Sturmian bounds for H₅⁴⁺ as a piece of the face-centred cubic lattice

Nuclei 1–5, each of charge 1, are fixed at (0,0,1), (0,1,0), (1,0,0), (2,0,1) and (3,1,1), in units of 2/√2. An electron in ℝ³, at distances r₁, …, r₅ from them, has H = −½Δ − 1/r₁ − … − 1/r₅ in atomic units. We enclose its ground energy E.

Bounds are rounded outwards (lower ones down, upper ones up), and the ratios Mv/v up for E's lower bound and down for its upper one. Gaps and percentages of −E come from the printed bounds.

The point group is C₁, and no two sites are equivalent. The table gives the distances Rᵢⱼ, the potential of the other charges Zⱼ, and ⟨H⟩ (rounded up) in each nucleus's own 1s orbital. Distances, overlaps and matrices are shown rounded, but used unrounded.
site | to 1 | to 2 | to 3 | to 4 | to 5 | Σ Zⱼ/Rᵢⱼ | 1s energy
1 | 0 | 2 | 2 | 2.83 | 4.47 | 1.58 | −2.01
2 | 2 | 0 | 2 | 3.46 | 4.47 | 1.51 | −1.95
3 | 2 | 2 | 0 | 2 | 3.46 | 1.79 | −2.20
4 | 2.83 | 3.46 | 2 | 0 | 2 | 1.64 | −2.08
5 | 4.47 | 4.47 | 3.46 | 2 | 0 | 1.24 | −1.70
Site 3 gives E ≤ −2.20, and merging all 5 units of charge gives E ≥ −12.5.

In the inner product of −½Δ + k²/2, k/rᵢ = Σₙ Pᵢₙ/n, where Pᵢₙ projects on the n² Sturmians of shell n about site i (hydrogen orbitals, all with exponent k). So H ≥ −k²/2 exactly when K = Σ ZᵢPᵢₙ/n is at most k (Birman–Schwinger). Past shell N, replacing 1/n by 1/(N+1) raises K and gives a lower bound on E, while replacing it by 0 gives an upper bound. As Σₙ Pᵢₙ = 1, either leaves a finite matrix.

For N = 1, K ≤ 2.5 + ½Σ ZᵢPᵢ₁, and that sum's nonzero eigenvalues are those of Mᵢⱼ = S(Rᵢⱼ)Zⱼ, with the overlap S(R) = (1+kR)e^(−kR). For a positive v, the top one lies between the least and greatest (Mv)ᵢ/vᵢ (Collatz–Wielandt). At k = 3.05, S(2) = 0.016, S(2.83) = 0.0017 and the rest are under 0.0005. Here are M and a v:
M | 1 | 2 | 3 | 4 | 5 | v | Mv/v
1 | 1 | 0.016 | 0.016 | 0.002 | <0.001 | 1 | 1.034
2 | 0.016 | 1 | 0.016 | <0.001 | <0.001 | 1 | 1.033
3 | 0.016 | 0.016 | 1 | 0.016 | <0.001 | 1 | 1.049
4 | 0.002 | <0.001 | 0.016 | 1 | 0.016 | 1 | 1.034
5 | <0.001 | <0.001 | <0.001 | 0.016 | 1 | 1 | 1.017
So K ≤ 2.5 + 1.049/2 ≤ 3.05, and E ≥ −4.65125.
For the upper bound, K ≥ Σ ZᵢPᵢ₁. At k = 1.48, S(2) = 0.205, S(2.83) = 0.079, S(3.46) = 0.036 and S(4.47) = 0.010. Here are M and a v:
M | 1 | 2 | 3 | 4 | 5 | v | Mv/v
1 | 1 | 0.205 | 0.205 | 0.079 | 0.010 | 7 | 1.482
2 | 0.205 | 1 | 0.205 | 0.036 | 0.010 | 6 | 1.554
3 | 0.205 | 0.205 | 1 | 0.205 | 0.036 | 8 | 1.500
4 | 0.079 | 0.036 | 0.205 | 1 | 0.205 | 6 | 1.504
5 | 0.010 | 0.010 | 0.036 | 0.205 | 1 | 3 | 1.551
So K reaches 1.482 ≥ 1.48, and E ≤ −1.0952.

More shells, with k tuned, give these bounds in interval arithmetic.
N | functions | tail 5/(N+1) | lower | upper | gap/(−E) | time
1 | 5 | 5/2 | −4.56 | −1.11 | 142% | 20 ms
2 | 25 | 5/3 | −2.98 | −1.64 | 55% | 20 ms
3 | 70 | 5/4 | −2.59 | −2.04 | 23% | 30 ms
4 | 150 | 1 | −2.49 | −2.25 | 9.9% | 40 ms
6 | 455 | 5/7 | −2.445 | −2.396 | 2.0% | 0.2 s
8 | 1020 | 5/9 | −2.436 | −2.418 | 0.74% | 1.0 s
10 | 1925 | 5/11 | −2.4331 | −2.4240 | 0.38% | 4.2 s
From N = 6 to 10 the gap falls like N^−3.3. The upper bound passes site 3's −2.20 by N = 4. An uncertified Ritz calculation in 251 Gaussians gives −2.4297.

A cut only misprices the weight beyond it. Here, uncertified, are the N = 10 trial state's weights ⟨Pᵢₙ⟩ in percent, the Gaussians' ⟨1/rᵢ⟩ = −∂E/∂Zᵢ, and the same derivative of the N = 2 lower bound.
site | n=1 | 2 | 3 | 4 | 5 | 6 | 7 | n>7 | ⟨1/rᵢ⟩ | at N=2
1 | 17.5 | 29.2 | 31.9 | 14.5 | 3.1 | 1.4 | 0.7 | 1.7 | 0.660 | 1.08
2 | 12.7 | 25.0 | 33.0 | 19.1 | 4.9 | 2.1 | 1.0 | 2.2 | 0.593 | 1.04
3 | 39.8 | 35.8 | 17.4 | 4.2 | 1.3 | 0.4 | 0.3 | 0.8 | 0.903 | 1.25
4 | 14.2 | 21.5 | 29.2 | 23.2 | 7.3 | 1.7 | 0.8 | 2.1 | 0.589 | 0.869
5 | 0.9 | 3.8 | 12.2 | 23.3 | 26.7 | 18.6 | 7.0 | 7.5 | 0.316 | 0.705
So ⟨−½Δ⟩ ≈ −2.430 + 0.660 + 0.593 + 0.903 + 0.589 + 0.316 ≈ 0.63. Cutting only some sites from 6 shells to 2 drops the lower bound from −2.445 to −2.638 for {5} (8.0% of −E), −2.520 for {4} (3.1%), −2.510 for {2} (2.7%), −2.492 for {1} (1.9%) and −2.464 for {3} (0.78%).

Changing the charge of {5}, at N = 6:
charge | E
0.25 | [−2.218, −2.189]
0.5 | [−2.291, −2.255]
0.75 | [−2.366, −2.324]
1 | [−2.445, −2.396]
1.25 | [−2.530, −2.475]
1.5 | [−2.653, −2.566]
E is concave in it, with slope −⟨1/r₅⟩. So the chords from 1 to 0.25 and 1.5 prove 0.23 ≤ ⟨1/r₅⟩ ≤ 0.514.